Extended Bose–Hubbard model on the rhombic chain at filling 1/2

Each site of the infinite rhombic chain (each hub A is linked to the next through two B sites in parallel) holds any number of bosons, n = b†b. An A site (1/3 of all) has 4 neighbours, and a B site has 2 neighbours.
H = −Σ_⟨ij⟩ K_ij + 10 Σ_⟨ij⟩ n_i n_j + Σ u_i, with K_ij = b_i†b_j + h.c. and u = 15n(n − 1).
Bound e, the lowest energy per site at mean density ⟨n⟩ = 1/2.

Bounds and percentage ranges are rounded outwards (lower ends down, upper ends up). Gaps and other percentages come from the printed numbers.

Anderson's bound writes H as a sum of overlapping cluster Hamiltonians h, each at least its lowest level. Single bonds need no chemical potential here. Each h conserves N = Σ n, so small N can be diagonalized (levels at or near the minimum are rounded down, to certified floors). For the tail of large N, h is bounded by a sum of one-site floors, since ±K_ij ≤ n_i + n_j, and n_i n_j ≥ 0.
A bond, from A to B, has h = −K₁₂ + 10n₁n₂ + ¼u₁ + ½u₂. On |0, 2⟩, |1, 1⟩, |2, 0⟩ it is [15, −√2, 0; −√2, 10, −√2; 0, −√2, 15/2]. For N = 0…2 the lowest levels are 0, −1.0001, 6.819. For whole n the floor is 3.75n² − 4.75n ≥ 8n − 10.5 on A and 7.5n² − 8.5n ≥ 8n − 9 on B, so h ≥ 8N − 19.5, which is at least 4.5 from N = 3 on. So e ≥ 4/3 × (−1.0001) ≥ −1.334.

For the star of bonds around an A site, let h be u − 1.52n at the centre, plus the mean of 2u − 3.04n − 4K + 40n n_centre over its 4 neighbours. For N = 0…5 the lowest levels are 0, −3.176, −2.154, −2.595, −3.1789, 10.795. For whole n the floor is 15n² − 20.52n ≥ 13.2n − 18.72 on the centre and 7.5n² − 9.26n ≥ 13.2n − 14.96 on each of 4 tips, so h ≥ 13.2N − 78.56, which is at least 0.64 from N = 6 on. The stars add up to H with u replaced by u − 1.52n, so e ≥ 0.76 + 1/3 × (−3.1789) ≥ −0.300.

Trial states bound e from above. The best Gutzwiller product of one-site states that was found has probabilities P(0), P(1), … ≈ 0.997, 0.003, <0.001, … with |⟨b⟩| = 0.06 on A, and 0.252, 0.748, <0.001, … with |⟨b⟩| = 0.44 on B. From its unrounded amplitudes, on-site energy 0.0005, neighbours' interaction 0.035 and hopping −0.069 give e ≤ −0.033. Products of clusters of 2 and 1 sites, holding 1/4 of the bonds, give −0.048. Matrix-product states of bond dimension 2, 4, 8 and 12 give −0.109, −0.176, −0.192 and −0.192.

In the table, a cluster's bonds first have equal weights within a class, each with its share of its ends. Then each u, n, K_ij and n_i n_j gets its own weight. The chemical potential is optimized for every entry. Sectors up to the listed N (lower for a row's smaller clusters) are certified one by one, on symmetric states, which hold the lowest level by Perron–Frobenius. A double star is a bond and every bond that touches it. 'With all neighbours' adds every adjacent site, and all bonds among them. A ball of radius 2 has the sites within two steps of one, and their bonds. Gaps from the reweighted bounds to −0.192 are relative to T = 0.245, the size of the hopping energy in the matrix-product state.
clusters | sites | N ≤ | states in the largest sector | e ≥ (equal) | e ≥ (reweighted) | gap | seconds
bonds | 2 | 24 | 25 | −1.334 | −1.334 | 466% | 0.1
4-rings | 4 | 6 | 30 | −0.366 | −0.366 | 71% | 0.06
stars | 5, 3 | 8 | 53 | −0.497 | −0.300 | 44% | 0.2
double stars | 6 | 9 | 575 | −0.386 | −0.277 | 35% | 0.6
bonds with all neighbours | 6 | 9 | 728 | −0.273 | −0.238 | 19% | 0.3
4-rings with all neighbours | 8 | 11 | 3730 | −0.258 | −0.234 | 17% | 0.6
balls of radius 2 | 7, 8 | 11 | 3730 | −0.279 | −0.231 | 16% | 2

Once averaged over the lattice's symmetries, a state has the same ⟨n⟩, ⟨u⟩ and ⟨K⟩ throughout each class, and reweighting exploits that. The optimum of the equally weighted balls of radius 2 has these uncertified averages (leaving out a cluster whose bonds' best weights are nearly 0, where any missing share lies):
part | averages | its best share of the class's u or K
α: 1 A site of degree 4 | ⟨n⟩ = 0.005, ⟨u⟩ = 0.0004 | 0.78
β: 4 B sites of degree 2 | ⟨n⟩ = 0.99, ⟨u⟩ = 0.001 | 0.99
γ: 2 A sites of degree 2 | ⟨n⟩ = 0.02, ⟨u⟩ = 0.008 | 0.21
4 bonds α–β | ⟨K⟩ = 0.07 | 0.81
4 bonds β–γ | ⟨K⟩ = 0.20 | 0.19
After reweighting, ⟨u⟩ = 0.002 on A sites, ⟨u⟩ = 0.001 on B sites and ⟨K⟩ = 0.22 on bonds. Leaving the weights of n, of u or of the bonds unoptimized gives −0.233, −0.233 or −0.253. With all weights free, also making equivalent sites agree on every P(n) up to n = 4 adds nothing visible. Thus −0.231 ≤ e ≤ −0.192, and the Gutzwiller bound is too high by 64% to 81% of T.

With the hopping scaled by s, using reweighted balls of radius 2:
s | e ≥ | Gutzwiller e ≤ | its largest |⟨b⟩|
1/4 | −0.047 | −0.002 | 0.43
1/2 | −0.101 | −0.008 | 0.43
3/4 | −0.162 | −0.018 | 0.44
5/4 | −0.308 | −0.053 | 0.44
3/2 | −0.392 | −0.078 | 0.45
2 | −0.581 (limited by the tail) | −0.144 | 0.46
As e is concave in s, the true hopping energy at s = 1 is at least (−0.581 + 0.192)/1 = −0.389 and at most (−0.192 + 0.047)/0.75 < −0.193.